Inner projections for two electrons on a 3-sphere

Two electrons on the surface of a 3-sphere in ℝ⁴ have H = −½(∇₁² + ∇₂²) + V, with V = 10/r along the chord r, for unit radius. For a radius of 10 bohr the energy is E/100 hartree. E is the lowest level of symmetry ³Pᵉ, whose states are functions of r times x₁y₂ − x₂y₁.

Bounds are rounded outwards (lower ones down, upper ones up). Gaps come from the printed numbers.

Write the state as f(r) times the free state with orbital momenta 1 and 1. On f, H = 3 + K + V, and means ⟨…⟩ have the weight r⁴(4 − r²)^(3/2) on [0, 2]. Here Krᵏ = ¼k(k + 8) rᵏ − k(k + 3) rᵏ⁻², so Kr = −4/r + (9/4)r and Kr² = −10 + 5r². Its levels are 0, 5, 12, 21, … ⟨Krᵏ⟩ = 0 and ⟨r⟩ = μ = (4096/945)/π ≈ 1.379680 give ⟨r⁻¹⟩ = (9/16)μ, ⟨r²⟩ = 2, ⟨r³⟩ = (24/11)μ, ⟨r⁴⟩ = 14/3 and ⟨r⁵⟩ = (768/143)μ.

Schwarz's inequality gives V ≥ |g⟩⟨g|/⟨g²/V⟩ for any g. Choosing g = (K − ε)f makes this weaker repulsion solvable: it lifts as many of K's levels above ε as the quadratic form G = ⟨fg⟩ + ⟨g²/V⟩ has negative directions. Try f = 1 + (5/2)r, with Kf = −10/r + (45/8)r and 1/V = r/10:
⟨f²⟩ = ⟨1 + 5r + (25/4)r²⟩ = 1 + 5μ + 25/2 = 27/2 + 5μ
⟨f Kf⟩ = ⟨−10/r − 25 + (45/8)r + (225/16)r²⟩ = −(45/8)μ − 25 + (45/8)μ + 225/8 = 25/8
⟨rf²⟩ = ⟨r + 5r² + (25/4)r³⟩ = μ + 10 + (150/11)μ = 10 + (161/11)μ
⟨rf Kf⟩ = ⟨−10 − 25r + (45/8)r² + (225/16)r³⟩ = −10 − 25μ + 45/4 + (675/22)μ = 5/4 + (125/22)μ
⟨r(Kf)²⟩ = ⟨100/r − (225/2)r + (2025/64)r³⟩ = (225/4)μ − (225/2)μ + (6075/88)μ = (1125/88)μ.
So G ≈ 4.8888 − 22.216ε + 3.0193ε², negative from 0.227 to 7.131. K's next level is 5, so this proves only E − 3 ≥ 5. This f has the exact cusp, so (K + V)f = 25 + (45/8)r, with mean 7.21212 and variance 0.750. Temple's bound would need a mean below the free level 5.

At ε = 7.106, two levels must be lifted:
f = 1 + 0.43r − 0.73r²
g = −1.72/r + 0.194 − 2.08808r + 1.53738r²
⟨fg⟩ ≈ −0.5770
⟨g²/V⟩ ≈ 0.1865;
f = 1 + 1.2r + 2.2r²
g = −4.8/r − 29.106 − 5.8272r − 4.6332r²
⟨fg⟩ ≈ ⟨−4.8/r − 34.866 − 51.3144r − 75.65904r² − 18.37968r³ − 10.19304r⁴⟩ ≈ −363.6009
⟨g²/V⟩ ≈ ⟨2.304/r + 27.94176 + 90.31004r + 38.36917r² + 30.36641r³ + 5.399717r⁴ + 2.146654r⁵⟩ ≈ 363.5812.
G ≈ [[−0.3905, 0.00656], [0.00656, −0.0197]] is negative definite, so E − 3 ≥ 7.106. Bazley's projection on 1, 2, 4, 8 and 16 of K's eigenfunctions gives 5.000, 7.10580, 7.10618, 7.106396 and 7.1064235.

Building f from the first n of 1, r, r², …, with Rayleigh–Ritz in the same, encloses E − 3. Gaps are relative to V's shift of this level, about 7.11.
n | lower | upper | gap | time
2 | 7.090 | 7.127 | 0.52% | 10 ms
3 | 7.10635 | 7.10649 | 0.0020% | 10 ms
4 | 7.106426105 | 7.106426173 | 9.6×10⁻⁷% | 20 ms
So 10.106426105 ≤ E ≤ 10.106426173.